Gap of a valence-bond solid of spins 3/2 and 2

An infinite chain repeats the sites A, B, C, D, E, of spins 3/2, 3/2, 3/2, 3/2, 2. H = Σhᵢ has P(3) on AB, P(2) + 3P(3) on BC, P(3) on CD, P(5/2) + 3P(7/2) on DE and P(5/2) + 3P(7/2) on EA, where P(J) projects two neighbours on total spin J. Bound the bulk gap Δ.

All bounds are rounded outwards (lower ones down, upper ones up). The percentage width comes from the printed bounds, as does the percentage after “at least”, which is rounded down.

The ground state Ω has n = 1, 2, 1, 2, 2 spin-½ singlets on AB, BC, CD, DE, EA, which caps J at 2, 1, 2, 3/2, 3/2, and is unique by the AKLT argument. With x = Sᵢ·Sᵢ₊₁:
AB, CD: J = 0, 1, 2, 3 has x = −15/4, −11/4, −3/4, 9/4, so h = (4x + 15)(4x + 11)(4x + 3)/5760
BC: J = 0, 1, 2, 3 has x = −15/4, −11/4, −3/4, 9/4, so h = −(4x + 15)(4x + 11)(4x − 27)/2880
DE, EA: J = 1/2, 3/2, 5/2, 7/2 has x = −9/2, −3, −1/2, 3, so h = −(2x + 9)(x + 3)(x − 10)/210

Upper bounds. The single mode ΣuᵢSᵢᶻΩ is orthogonal to Ω. Sᵢᶻ raises a bond's total spin J by at most 1, so the bond costs K|uᵢ − uᵢ₊₁|², with K the product of the top J's probability, the mean squared matrix element and the first penalty. Correlations are ⟨SᵢᶻSⱼᶻ⟩ = (Sᵢ+1)(Sⱼ+1)/3 times −n/(n+2) for each bond between.
bond | J: probability | squared element | K | −n/(n+2)
AB | 0: 1/6, 1: 5/12, 2: 5/12 | 2 → 3: 7/20 | 7/48 | −1/3
BC | 0: 3/8, 1: 5/8 | 1 → 2: 2/3 | 5/12 | −1/2
CD | 0: 1/6, 1: 5/12, 2: 5/12 | 2 → 3: 7/20 | 7/48 | −1/3
DE | 1/2: 1/2, 3/2: 1/2 | 3/2 → 5/2: 7/10 | 7/20 | −1/2
EA | 1/2: 1/2, 3/2: 1/2 | 3/2 → 5/2: 7/10 | 7/20 | −1/2
For uᵢ = (−1)ⁱ a cell has energy 169/30 and squared norm 5114/213, so Δ ≤ 0.235. Multiplying uᵢ by 3, 1, 1, 3, 0 on A, B, C, D, E changes these to 379/30 and 11900/213, so Δ ≤ 0.227. Optimizing a plane wave that alters Ω's matrix-product tensors on 1, 2, 3 sites (20, 81, 304 parameters, 0.3 s) gives Δ ≤ 0.227, 0.1984, 0.1972 at a phase per cell of π. On 2 sites, waves with Sᶻ = 0, 1, 2 give 0.1984, 0.1984, 0.548.

On three sites the penalized spins of the two bonds overlap by 6j symbols. The lowest sectors of h₁ + h₂ with several states in which both bonds can be penalized:
sites | total spin | bond spins | overlaps | least nonzero level
ABC | 3/2 | 3 × 2,3 | [[√35/20,1/20]] | 200E³ − 1000E² + 1381E − 546 = 0, E = 0.7026
ABC | 5/2 | 3 × 2,3 | [[√10/5,1/5]] | 25E³ − 125E² + 162E − 42 = 0, E = 0.3445
ABC | 7/2 | 3 × 2,3 | [[√3/2,1/2]] | 2E² − 10E + 11 = 0, E = (5 − √3)/2
CDE | 1 | 3 × 5/2 | [[√2/10]] | 50E² − 100E + 49 = 0, E = (10 − √2)/10
CDE | 2 | 3 × 5/2,7/2 | [[3√21/35,√7/35]] | 175E³ − 875E² + 1195E − 441 = 0, E = 0.6036
CDE | 3 | 3 × 5/2,7/2 | [[9√7/35,√70/35]] | 175E³ − 875E² + 1114E − 252 = 0, E = 0.2873
DEA | 1 | 5/2 × 5/2 | [[3/10]] | 7/10
DEA | 2 | 5/2,7/2 × 5/2,7/2 | [[47/70,4√3/35], [4√3/35,1/35]] | (350E² − 1135E + 294)(350E² − 1665E + 1764) = 0, E = 0.2839
DEA | 3 | 5/2,7/2 × 5/2,7/2 | [[23/35,6√10/35], [6√10/35,1/7]] | (35E − 102)(35E² − 178E + 168) = 0, E = (89 − √2041)/35
BCD has the same least levels as ABC.
EAB has the same least levels as CDE.
Over all sectors, listed or not, the nonzero levels are at least 0.3445 on ABC and BCD; 0.2873 on CDE and EAB; 0.2838 on DEA. As H² ≥ Σ(hᵢ + hᵢ₊₁)² − Σhᵢ², and h² is at most its largest weight times h, H² ≥ γH holds with γ, set by DE, equal to 0.2873 + 0.2838 − 3, which is not positive.

Lower bounds. Let εₘ be the least nonzero level of m consecutive terms with open ends. Terms more than 1 apart commute, so their products are ≥ 0, and ‖h‖ ≤ 3. Squaring the block and adding its translates, as Knabe did, then gives Δ ≥ (mεₘ − 3)/(m − 1), which no length below makes positive. More flexibly, a semidefinite program makes Σᵢⱼhᵢhⱼ/(m − |i − j|) − γΣhᵢ/m + Y⊗1 − 1⊗Y ≥ 0 on the block, where Y acts on the excited states of m − 1 terms, within each total spin. Over all translates Y cancels and only distant products are missing, so H² ≥ γH and Δ ≥ γ.
m | largest matrix | εₘ ≥ | its total spin and sites | unknowns in Y | γ | seconds
2 | 4 | 0.2838 | 2, DEA | 8 | fails (≈ −0.42) | 0.06
3 | 12 | 0.2590 | 3/2, CDEA | 95 | 0.107 | 0.2
4 | 40 | 0.2199 | 3, CDEAB | 1128 | 0.1918 | 1
5 | 160 | 0.2272 | 3/2, BCDEAB | – | not run | 0.4

What mattered at m = 4. Each version of that inequality is limited by a worst block state (uncertified), whose products at distance 0, 1, … add up to about the best γ, in units of its energy. With Y = 0 it has 15, 35, 35, 15% of its energy on successive terms, whereas Y forces equal shares, on average over where the block starts.
version | % of its energy in the leading parts of h | products by distance | γ
Y = 0 | DE(5/2): 34.0, EA(5/2): 34.0, AB(3): 15.4, CD(3): 15.4, the rest: 1.2 | 1.0248, −1.1505, 0.1332, 0.0008 | 0.00820
no products beyond distance 1 | DE(5/2): 25, EA(5/2): 25, AB(3): 18, CD(3): 18, the rest: 14 | 1.031, −1.078 | none
full | DE(5/2): 24.7, EA(5/2): 24.7, AB(3): 17.8, CD(3): 17.8, the rest: 15.0 | 1.017, −0.935, 0.108, 0.002 | 0.1918

So 0.1918 ≤ Δ ≤ 0.1972, a width of 2.7% of the upper bound. The bound from the best explicit u above is too high by at least 15%.